Stacking of close-packed layers, with J₁, J₂, J₄ and K

An infinite stack of close-packed layers has each layer in position A, B or C, unlike the one below. Let σᵢ = +1 if the step to layer i is A→B, B→C or C→A, and −1 otherwise. The energy is the sum over i of w = −J₁σᵢ₋₁σᵢ − J₂σᵢ₋₂σᵢ − J₄σᵢ₋₄σᵢ − Kσᵢ₋₃σᵢ₋₂σᵢ₋₁σᵢ. Bound the least energy per layer, E₀, over all sequences, for (J₁, J₂, J₄, K) = (−1, −2, 1, −1), (−1, −3, −1, −2) and (−4, 1, −1, −1).

Call a layer h if its two neighbours have the same position, and c otherwise. Then σ changes sign exactly at the h layers, so the letters fix every term. A sequence is a walk v → v′ on 8 states, the last three symbols, and w(x) is the cost of appending x. For any function u, u(v′) − u(v) telescopes, so E₀ ≥ min [w + u(v′) − u(v)] over all steps. Any cycle's mean cost is an upper bound, and the best u reaches the minimum mean cycle.

For (−1, −2, 1, −1), no step is cheaper than appending h to hcc, so E₀ ≥ −1 − 2 − 1 − 1 = −5. Howard's policy iteration chooses one step p from each state, at first the cheapest. It keeps the best cycle, reroutes the states that miss it, and solves u(v) = w − (cycle mean) + u(v′) along p. The next round takes the steps of least w + u(v′). The table gives each round's p, after rerouting, and its u.

v | w(c) | w(h) | p₁ | u₁
ccc | 3 | −3 | h | 1
cch | 1 | −1 | h | 2
chc | 3 | −3 | h | 0
chh | −3 | 3 | c | 1
hcc | 5 | −5 | h | −1
hch | −1 | 1 | c | 1
hhc | 1 | −1 | h | 2
hhh | −1 | 1 | c | 3

Round 1: repeating (hc) = 4H gives E₀ ≤ −2. Take u = u₁. Then no excess Δ = w + u(v′) − u(v) + 2 is negative:

v | u | Δ(c) | Δ(h)
ccc | 1 | 5 | 0
cch | 2 | 1 | 0
chc | 0 | 4 | 0
chh | 1 | 0 | 7
hcc | −1 | 9 | 0
hch | 1 | 0 | 3
hhc | 2 | 0 | 0
hhh | 3 | 0 | 3

Δ vanishes along hch → chc → hch, which repeats (ch), the polytype 4H with layers ABCB, so E₀ = J₂ − J₄ − K = −2. The only other such cycle, (cchh) = 12R, shares no state with it, so there is no residual entropy. Now vary J₂ alone. As E₀ is concave, certificates at the crossings and limits (not shown) prove the whole table.

a ground state | E₀ | range
(ch) = 4H | J₂ | J₂ ≤ −2
(cchh) = 12R | −2 | −2 ≤ J₂ ≤ 1
(h) = 2H | −1 − J₂ | J₂ ≥ 1

For (−1, −3, −1, −2), no step is cheaper than appending h to ccc, so E₀ ≥ −1 − 3 − 1 − 2 = −7.

v | w(c) | w(h) | p₁ | u₁ | p₂ | u₂
ccc | 7 | −7 | h | −2/3 | h | −4/3
cch | −1 | 1 | c | 4 | h | 10/3
chc | 1 | −1 | h | 8/3 | h | 8/3
chh | −3 | 3 | c | 0 | c | 0
hcc | 5 | −5 | h | 4/3 | h | 2/3
hch | 1 | −1 | h | 4/3 | h | 4/3
hhc | 3 | −3 | h | 2/3 | h | 2/3
hhh | −5 | 5 | c | −2 | c | −2

Gaps are relative to the full range of the energy per layer, from the minimum to the maximum mean cycle, 28/3.
Round 1: repeating (chh) = 9R gives E₀ ≤ −7/3. The worst step, cch → chh, gives E₀ ≥ 1 − 4 = −3, a gap of 7.1%.
Round 2: repeating (chh) = 9R gives E₀ ≤ −7/3. Take u = u₂. Then no excess Δ = w + u(v′) − u(v) + 7/3 is negative:

v | u | Δ(c) | Δ(h)
ccc | −4/3 | 28/3 | 0
cch | 10/3 | 2/3 | 0
chc | 8/3 | 4/3 | 0
chh | 0 | 0 | 10/3
hcc | 2/3 | 16/3 | 0
hch | 4/3 | 14/3 | 0
hhc | 2/3 | 16/3 | 0
hhh | −2 | 0 | 22/3

Δ vanishes along chh → hhc → hch → chh, which repeats (chh), the polytype 9R with layers ABCBCACAB, so E₀ = (J₁ + J₂ + J₄ + K)/3 = −7/3. No other cycle ties. A cheapest fault, …(chh) hchh (chh)…, pays 10/3 on chh → hhh. Now vary J₂ alone.

a ground state | E₀ | range
(ch) = 4H | 3 + J₂ | J₂ ≤ −13/2
(chh) = 9R | (J₂ − 4)/3 | −13/2 ≤ J₂ ≤ −1/2
(chhh) = 8H | −3/2 | −1/2 ≤ J₂ ≤ 3/2
(ccchhh) = 12H | (−3 − J₂)/3 | 3/2 ≤ J₂ ≤ 9/2
(h) = 2H | 2 − J₂ | J₂ ≥ 9/2

For (−4, 1, −1, −1), no step is cheaper than appending h to hch, so E₀ ≥ −4 − 1 − 1 − 1 = −7.

v | w(c) | w(h) | p₁ | u₁
ccc | 5 | −5 | h | −6
cch | 5 | −5 | h | −4
chc | 1 | −1 | h | −4
chh | 5 | −5 | h | −2
hcc | 3 | −3 | h | −4
hch | 7 | −7 | h | −6
hhc | 3 | −3 | h | −6
hhh | 3 | −3 | h | 0

Round 1: repeating (h) = 2H gives E₀ ≤ −3. Take u = u₁. Then no excess Δ = w + u(v′) − u(v) + 3 is negative:

v | u | Δ(c) | Δ(h)
ccc | −6 | 8 | 0
cch | −4 | 8 | 0
chc | −4 | 4 | 0
chh | −2 | 4 | 0
hcc | −4 | 4 | 0
hch | −6 | 12 | 0
hhc | −6 | 8 | 0
hhh | 0 | 0 | 0

Δ vanishes along hhh → hhh, which repeats (h), the polytype 2H with layers AB, so E₀ = J₁ − J₂ − J₄ − K = −3. Other cycles, such as (chhh) = 8H, have no excess either. In all, 5 steps on 4 states lie on such cycles. The largest eigenvalue of their adjacency matrix is the root 1.3803 of x⁴ − x³ − 1, whose logarithm, 0.322, is the residual entropy per layer. Now vary K alone.

a ground state | E₀ | range
(cchh) = 12R | 1 + K | K ≤ −9/2
(cchhh) = 10H | (3K − 4)/5 | −9/2 ≤ K ≤ −11/3
(chhh) = 8H | −3 | −11/3 ≤ K ≤ −1
(h) = 2H | −4 − K | K ≥ −1